53 electrons in a three-dimensional parabolic dot

N = 53 electrons have H = Σ½(pᵢ² + rᵢ²) + ΣV(rᵢⱼ) on ℝ³, in oscillator units, with V = 10/r for each of 1378 pair distances r. This is Hooke's atom with ω = 1/100 in atomic units. E is the ground-state energy.

Bounds are rounded outwards (lower ones down, upper ones up), and the constants in the Onsager bound in the safe direction. Gaps come from the printed numbers.

Filling shells gives 2 × 1.5 + 6 × 2.5 + 12 × 3.5 + 20 × 4.5 + 13 × 5.5 = 221.5 for V = 0, of which 220 is internal. Keeping fractions x of the internal kinetic energy and y of the trap leaves 220√(xy).

Tangent: convexity in r² gives 1/r ≥ 3/(2 × 8.15) − r²/(2 × 8.15³). Over 1378 pairs that uses 53 × 10/8.15³ = 0.979046 of the trap, so E ≥ 1.5 + 220√0.020954 + 20670/8.15, at least 2569.54.

Pairs: give them 0.8 of the kinetic energy and 0.99 of the trap, as 1.6p²/53 + 0.99r²/106 + 10/r each. Its levels are certified to be at least 1.8765 if even and 1.8774 if odd, and the Young diagram [2²⁶,1] allows the most even pairs, (1378 − 650)/2 = 364. So E ≥ 1.5 + 220√(0.2 × 0.01) + 364 × 1.8765 + 1014 × 1.8774 ≥ 2598.06. Giving them everything, as Hall and Post do, yields 2601.93, which is better.

Onsager: centre a countercharge 53 on the centre of mass, ρ = 0, filling a ball of radius 8.15. Its potential is at least 79.5(1 − ρ²/199.2675)/8.15, and its self-energy is 1685.4/8.15. Spreading each electron in a ball of radius 8.15/∛53 costs at most 0.9∛53/8.15. As field energy is positive, ΣV + 0.979046 × ½Σρᵢ² ≥ 10 × (310.1963 − 21.9847) up to rounding, so E ≥ 1.5 + 220√0.020954 + 2882.1160, at least 2915.46.

From above, average the C(30, 13) determinants of least quanta at internal frequency Ω. By relative quanta q, with 1/r in units of √(Ω/2π):
q | pairs | ⟨1/r⟩ | product
0 | 139351/1856 | 2 | 150.163
1 | 175869/464 | 4/3 | 505.371
2 | 136023/928 | 7/6 | 171.006
3 | 373515/928 | 1 | 402.495
4 | 96235/928 | 11/12 | 95.060
5 | 11529/58 | 5/6 | 165.647
6 | 31507/928 | 25/32 | 26.525
7 | 33579/928 | 35/48 | 26.384
8 | 4095/1856 | 133/192 | 1.528
The sum is 1544.179, so the energy is 1.5 + 110(Ω + 1/Ω) + 6160.383√Ω, and Ω = 0.11 gives E ≤ 3056.77.

Relative to the shift 3056.77 − 221.5, the gaps are 17% for the tangent, 16% for pairs and 5.0% for Onsager, so 2915.46 ≤ E ≤ 3056.77.

For other N:
N | free | tangent point | tangent bound | radius | Onsager | Ω | upper
26 | 87 | 6.45 | 772.38 | 6.45 | 852.34 | 0.14 | 914.19
52 | 216 | 8.1 | 2488.52 | 8.1 | 2821.76 | 0.11 | 2959.90
54 | 227 | 8.2 | 2651.56 | 8.2 | 3010.34 | 0.11 | 3154.94
106 | 549 | 10.25 | 8213.97 | 10.25 | 9495.34 | 0.08 | 9813.02